An electron in a hard sphere with a field gradient

In atomic units and without spin, H = ½p² − 10(2z² − x² − y²) in the continuum ball r < 1, with ψ = 0 at its wall. Enclose E, the lowest level with L_z = 1 and odd parity in z. Levels are counted within that sector.

Bounds are rounded outwards (lower ones and floors down, upper ones up). Gaps come from the printed numbers.

Split off U = −10(2z² − x² − y²), which is at least −20 in the ball. The rest separates, and local energies bound its first levels:
level | orbital | at least | with U = −20
1 | 3d | 16.60 | −3.40
2 | 5g | 33.47 | 13.47
3 | 4d | 41.35 | 21.35
4 | 7i | 55.25 | 35.25

Try f = r²(1 − r)Y(2, 1), where Y(ℓ, m) are normalized spherical harmonics with Condon–Shortley signs.
  (2z² − x² − y²)Y(2, 1) = r²[(2/7)Y(2, 1) + (2√6/7)Y(4, 1)], and ⟨r²⟩ = 28/55.
With ⟨½p²⟩ = 18, E ≤ 18 − 16/11 ≤ 16.55, and the variance is 136.6. Temple's bound E ≥ ⟨H⟩ − variance/(ρ − ⟨H⟩) needs a floor ρ under level 2 but above ⟨H⟩, and 13.47 is too low.

To raise it, replace U by sU − 20(1 − s), so that every level rises with s. A floor ρ for one level then stays valid at larger s. There, each negative root of (H − ρ)v = μ(H − ρ)²v in a basis gives a floor ρ + 1/μ for one of the levels below (Lehmann). With 56 polynomials, and each s chosen beforehand from their Ritz values:
s | floor used | new floors, from level 1 | seconds, given the matrices
0.7 | 35.25 for level 4 | 9.39, 25.61, 34.67 | 0.004
1 | 34.67 for level 3 | 14.64, 30.70 | 0.003
With ρ = 30.70 as the floor for level 2, the single function f gives about 16.545 − 136.6/14.16, so E ≥ 6.8. Four orthogonal functions, each normalized, do better:
function | row of H | row of H² | coefficient
r²(1 − r)Y(2, 1) | 16.545, 5.987, −3.793, 0 | 410.383, 755.002, −219.334, −101.993 | 50
r²(1 − r)(r − 7/10)Y(2, 1) | 5.987, 46.901, −2.353, −2.908 | 755.002, 3843.679, −285.642, −509.199 | −11
r⁴(1 − r)Y(4, 1) | −3.793, −2.353, 36.224, 16.827 | −219.334, −285.642, 2191.737, 4197.172 | 3
r⁴(1 − r)(r − 11/14)Y(4, 1) | 0, −2.908, 16.827, 87.152 | −101.993, −509.199, 4197.172, 15923.955 | −1
That mixture has ⟨H⟩ ≈ 39717.449/2631 ≈ 15.096, ⟨H²⟩ ≈ 623056.109/2631 ≈ 236.813 and variance 8.92, so 14.52 ≤ E ≤ 15.10.

Lehmann's lower bound is Temple's for the best mixture. Here it and Ritz's upper bound use polynomials in r, x, y and z that vanish at the wall, and Δ ≈ 16.1 is the distance to level 2.
degree | functions | Lehmann from 30.70 | Ritz | gap/Δ | seconds, given the matrices
3 | 1 | 6.8 | 16.6 | 0.61 | 0.003
4 | 2 | 14.53 | 15.41 | 0.055 | 0.004
5 | 4 | 14.57 | 14.84 | 0.017 | 0.004
6 | 6 | 14.642 | 14.665 | 0.0014 | 0.003
7 | 9 | 14.6436 | 14.6505 | 4.3e-4 | 0.004
9 | 16 | 14.64450 | 14.64465 | 9.3e-6 | 0.005
11 | 25 | 14.6445814 | 14.6445850 | 2.2e-7 | 0.005
The first floor, 13.47, is below E itself.

The best function has ⟨2z² − x² − y²⟩ ≈ 0.273 (f has 0.145), and its largest weights are 0.9574 on Y(2, 1), 0.0420 on Y(4, 1), 5.1e-4 on Y(6, 1) and 2.6e-6 on Y(8, 1) (uncertified).

Scaling the applied field:
factor | steps in s | level 2's floor before | after | lower | upper
0.1 | 1 | 31.47 | 33.23 | 16.4768 | 16.4769
0.3 | 1 | 27.47 | 32.73 | 16.1724 | 16.1725
0.7 | 1 | 19.47 | 31.61 | 15.3915 | 15.3916
1 | 2 | 13.47 | 30.70 | 14.6445 | 14.6446
1.3 | 2 | 7.47 | 28.66 | 13.7501 | 13.7502